Handy–Bessis bounds for a planar rotor in the potential cos 2φ + sin 2φ + 8 sin 3φ

A planar rotor has H = n² + V in units of its rotational constant, with V = cos 2φ + sin 2φ + 8 sin 3φ and n = −i d/dφ on functions of period 2π. V has a local minimum of −9.03 at φ ≈ 1.60; a local minimum of −8.42 at φ ≈ −0.561; a local minimum of −6.64 at φ ≈ −2.61; a local maximum of 7.03 at φ ≈ −1.60; a local maximum of 7.69 at φ ≈ 2.66; a local maximum of 9.37 at φ ≈ 0.514. Bound the lowest level, E₀.

Bounds, including derived ones, are rounded outwards (lower ones down, upper ones up). Widths come from the printed numbers.

The lowest state has no node, so cₜ = ∫ψ cos tφ dφ and sₜ = ∫ψ sin tφ dφ are the moments of a positive measure. For a test function h, (H − E)h = R with
  R = −h″ + (cos 2φ + sin 2φ + 8 sin 3φ − E)h.
At E = E₀, ∫Rψ dφ = 0. Taking h = cos tφ and sin tφ gives
  0.5cₜ₊₂ + [t² − E]cₜ + 0.5cₜ₋₂ + 4sₜ₊₃ + 0.5sₜ₊₂ − 0.5sₜ₋₂ − 4sₜ₋₃ = 0
  −4cₜ₊₃ − 0.5cₜ₊₂ + 0.5cₜ₋₂ + 4cₜ₋₃ + 0.5sₜ₊₂ + [t² − E]sₜ + 0.5sₜ₋₂ = 0
With c₀ = 1, in terms of E, c₁, s₁, c₂, s₂ and c₃,
  s₃ = 0.125E − 0.125c₂ − 0.125s₂
  c₄ = (E + 8c₁ + 8s₁ − 16Es₁ + 63c₂ − s₂ − 8c₃)/64
  s₄ = (−E − 24c₁ + 16Ec₁ − 8s₁ + c₂ − 63s₂ − 8c₃)/64
  c₅ = (32 − E + 240c₁ + 8Ec₁ − 8s₁ + 8Es₁ − 31c₂ + 225s₂ − 64Es₂)/256
  s₅ = (−4 + c₁ − Ec₁ − 32s₁ + Es₁ − 36c₂ + 8Ec₂ + 4s₂ + c₃)/32

Their Toeplitz matrix must be positive. Where that fails, some h has R > 0, which the integral above forbids at E₀. The table has the best bounds found as more moments are used, each with an exactly checked h. Diagonalization guides the search for E. The interval's width is relative to the first excitation energy, E₁ − E₀ ≈ 0.497.

moments up to | matrix size | E₀ | width | seconds
harmonic 4 | 5 | [−8.64, 7.54] | 33 | 0.03
harmonic 6 | 7 | [−5.31, 0.07] | 11 | 0.04
harmonic 8 | 9 | [−4.72, −0.03] | 9.4 | 0.06
harmonic 10 | 11 | [−3.72, −3.23] | 0.99 | 0.09
harmonic 12 | 13 | [−3.520, −3.451] | 0.14 | 0.1
harmonic 14 | 15 | [−3.4923, −3.4838] | 0.017 | 0.2
harmonic 16 | 17 | [−3.48843, −3.48766] | 0.0015 | 0.2
harmonic 20 | 21 | [−3.4880496, −3.4880458] | 7.6×10⁻⁶ | 0.4
harmonic 24 | 25 | [−3.488047704, −3.488047695] | 1.8×10⁻⁸ | 0.7

E₀ is concave in the coefficient of sin 2φ in V, with slope ⟨sin 2φ⟩. The same method gives E₀ ≥ −3.48508319 at 0.95 and E₀ ≥ −3.49119154 at 1.05. The chords to E₀ ≤ −3.488047695 at 1 put ⟨sin 2φ⟩ in [−0.0629, −0.0592], and diagonalization gives −0.0611.

Perturbation theory about the free rotor multiplies its lowest state by 1 + h₁ + h₂ + …, with
  h₁ = (−9 cos 2φ − 9 sin 2φ − 32 sin 3φ)/36
  h₂ = (187200 cos φ + 187200 sin φ + 2025 sin 4φ − 7488 cos 5φ + 7488 sin 5φ − 12800 cos 6φ)/129600
Its energy term vanishes at order 3. Its partial sums, of the terms as rounded, compare with the best bounds on E₀ as follows.

order | energy term | sum | (sum − nearer bound)/(E₁ − E₀)
0 and 1 | 0 | 0 | 7.0
2 | −137/36 ≈ −3.806 | −3.806 | −0.64
4 | ≈ −0.606 | −4.412 | −1.9
5 | 245/216 ≈ 1.134 | −3.278 | 0.42
6 | ≈ −1.548 | −4.826 | −2.7

Let E* be the lowest level for V = cos 2φ + 0.5 sin 2φ + 8 sin 3φ. With test functions h,
  R = −h″ + (cos 2φ + 0.5 sin 2φ + 8 sin 3φ − E)h
  0.5cₜ₊₂ + [t² − E]cₜ + 0.5cₜ₋₂ + 4sₜ₊₃ + 0.25sₜ₊₂ − 0.25sₜ₋₂ − 4sₜ₋₃ = 0
  −4cₜ₊₃ − 0.25cₜ₊₂ + 0.25cₜ₋₂ + 4cₜ₋₃ + 0.5sₜ₊₂ + [t² − E]sₜ + 0.5sₜ₋₂ = 0
  s₃ = (2E − 2c₂ − s₂)/16
  c₄ = (2E + 8c₁ + 16s₁ − 32Es₁ + 126c₂ − s₂ − 8c₃)/128
  s₄ = (−2E − 96c₁ + 64Ec₁ − 16s₁ + 2c₂ − 255s₂ − 32c₃)/256
Moments up to harmonic 24 put E* in [−3.465698608, −3.465698599], and E* − E₀ in [0.022349087, 0.022349105].